Moment hierarchy for the spin-2 Heisenberg model on a modulated triangular lattice, J = (0.5, 1)

Spins 2 sit on an infinite triangular lattice with a periodic pattern of couplings. Its 2D cell has three sites (A1 to A3), and A2(1,0) is A2 shifted by (1,0) cells. Each cell's nine bonds form two symmetry classes:
class 1, J₁ = 0.5: A1–A2, A1–A3, A2–A3 (making triangles)
class 2, J₂ = 1: A1–A2(1,0), A1–A2(1,−1), A1–A3(0,−1), A1–A3(1,−1), A2–A3(−1,0), A2–A3(0,−1) (making a connected net)
H = Σ J Sᵢ·Sⱼ counts each bond once, with ħ = 1. Bound the ground-state energy per site, e.

Bounds and proved ranges are rounded outwards (lower ends down, upper ends up), and a tiny safety margin can shift even round values. Gaps and percentages come from the printed numbers.

Let c₁, c₂ be the means of ⟨S·S⟩ over each class. Then e = 0.5 c₁ + 2c₂. Adding angular momenta shows 3c₂ ≥ −9 on a triangle (A1, A2(1,0), A3(1,−1)) and c₁ + 2c₂ ≥ −9 on a triangle (A1, A3, A2(1,0)). Multiplying by 1/3 and 0.5 and summing gives e ≥ −7.5000.

Any state bounds e from above. These repeat a unit along the given cell vectors, perhaps with commuting or disjoint gates on top, so that interval arithmetic can evaluate them on the infinite lattice.
optimized unit | repeated by | e ≤
three unentangled spins | (1,0) (0,1) | −5 + 10⁻⁶
three spins with 9 commuting gates exp(−iθSᶻSᶻ), one a bond, in local axes | (1,0) (0,1) | −5.4595
two 6-site clusters | (2,0) (0,2) | −5.2999
two 6-site clusters joined by six 2-site gates | (2,−2) (1,1) | −5.4192

The matrix ⟨P†Q⟩ over any list of operators is positive semidefinite in every state. A ground state averaged over symmetries keeps its energy, so entries can be equated under translations and 6 point operations, and many vanish or coincide by spin symmetries and time reversal. Optimizing over the remaining entries, or moments, is a semidefinite program, whose dual certificate is verified in interval arithmetic. The list is centred on A1, with 1 included, and reach is the sum of an operator's sites' distances from the centre, in bonds. For example, with A1, A2, A2(1,0) as sites 0 to 2, the matrix's real part, summed over components, includes
P \ Q | S₀ | S₁ | S₂ | iS₀×S₁ | iS₀×S₂
S₀ | 6 | c₁ | c₂ | −c₁ | −c₂
S₁ | c₁ | 6 | ⟨S₁·S₂⟩ | c₁ | 0
S₂ | c₂ | ⟨S₁·S₂⟩ | 6 | 0 | c₂
iS₀×S₁ | −c₁ | c₁ | 0 | 36 − c₁ − ⟨(S₀·S₁)²⟩ | 6⟨S₁·S₂⟩ − Re⟨(S₀·S₁)(S₀·S₂)⟩
iS₀×S₂ | −c₂ | 0 | c₂ | 6⟨S₁·S₂⟩ − Re⟨(S₀·S₁)(S₀·S₂)⟩ | 36 − c₂ − ⟨(S₀·S₂)²⟩

rung | operators added (how many) | moments | e ≥ | relative gap to −5.4595 | uncertified c₁, c₂ | seconds
1 | Sᵢ to reach 1 (7) | 6 | −7.5001 | 37% | −3.00, −3.00 | <0.1
2 | Sᵢ to reach 3 (37) | 36 | −7.5001 | 37% | −3.00, −3.00 | <0.1
3 | Sᵢ·Sⱼ on bonds to reach 5 (72) | 225 | −7.5001 | 37% | −3.00, −3.00 | <0.1
4 | Sᵢ×Sⱼ on bonds to reach 4 (42) | 411 | −5.9184 | 8.4% | −2.07, −2.44 | 0.2
5 | rank-2 SᵢSⱼ on bonds to reach 4 (42) | 411 | −5.9184 | 8.4% | −2.07, −2.44 | 0.2
6 | products of spins two steps apart to reach 2 (63) | 1038 | −5.7938 | 6.1% | −1.96, −2.41 | 0.7
7 | three-spin products to reach 2 (60) | 1352 | −5.7421 | 5.2% | −2.01, −2.37 | 1
8 | Sᵢ to reach 5 (91); Sᵢ×Sⱼ on bonds to reach 8 (156); rank-2 SᵢSⱼ on bonds to reach 5 (72); products of spins two steps apart to reach 3 (135) | 4456 | −5.7018 | 4.4% | −1.99, −2.35 | 26
Rank 2 is the symmetric traceless part of the tensor product, and pairs two steps apart get all three products. Three-spin products live on connected triples, as Sᵢ(Sⱼ·Sₖ) and Sᵢ·(Sⱼ×Sₖ).

Starting from rung 7's −5.7421, each group of operators is either dropped or extended by one shell, and the extensions' gains were used to choose rung 8:
operators | e ≥ if dropped | next reach (how many) | moments | e ≥ if extended
Sᵢ | −5.8539 | 4 (61) | 1783 | −5.7300
Sᵢ·Sⱼ on bonds | −5.7860 | 6 (90) | 1471 | −5.7417
Sᵢ×Sⱼ on bonds | −5.8354 | 5 (72) | 1746 | −5.7282
rank-2 SᵢSⱼ on bonds | −5.7421 | 5 (72) | 1746 | −5.7421
products of spins two steps apart | −5.7882 | 3 (135) | 1908 | −5.7337
three-spin products | −5.7938 | 3 (156) | 2878 | −5.7230
Dropping Sᵢ costs most, 0.1118 or 40% of that rung's gap. Of the extensions that were run, that of three-spin products gains most, 0.0191 or 6.8% of that rung's gap.

Rung 8 raises the −7.5000 worked out above to −5.7018, with a separate certificate that isn't printed. So −5.7018 ≤ e ≤ −5.4595, which is 0.4595 to 0.7018 below the unentangled state's −5. Minimizing and maximizing a mean under rung 7 and e ≤ −5.4595 bounds it too.
symmetry-averaged mean | rung 8, uncertified | best trial state | proved range
c₁ | −1.992 | −2.013 | −2.506 to −0.948
c₂ | −2.353 | −2.227 | −2.493 to −2.103
S·S on A1–A1(1,0) (2 steps) | 3.551 | not run | 2.183 to 3.986
S·S on A1–A1(1,−1) (2 steps) | 3.408 | not run | 1.196 to 3.985
S·S on A1–A2(−1,0) (3 steps) | −1.712 | not run | −2.362 to 0.950
S·S on A1–A2(2,0) (3 steps) | −1.730 | not run | −2.378 to −0.249
S·S on A1–A1(2,0) (4 steps) | 3.418 | not run | not run

At other values of J₁, rung 7 and a state with commuting gates, its repeating unit and angles chosen afresh for each row, give these bounds, beside the rung's uncertified means:
J₁ | e ≥ | e ≤ | relative gap | c₁ | c₂ | S·S on A1–A1(1,0)
−0.1 | −5.2750 | −4.8835 | 8.0% | 2.75 | −2.50 | −0.71
0.1 | −5.0807 | −4.6930 | 8.3% | −0.86 | −2.50 | 2.76
0.3 | −5.3637 | −5.0658 | 5.9% | −1.74 | −2.42 | 3.44
0.7 | −6.1593 | −5.8696 | 4.9% | −2.15 | −2.33 | 3.63
0.9 | −6.5988 | −6.2928 | 4.9% | −2.24 | −2.29 | 3.63
1.3 | −7.5202 | −7.1691 | 4.9% | −2.36 | −2.23 | 3.60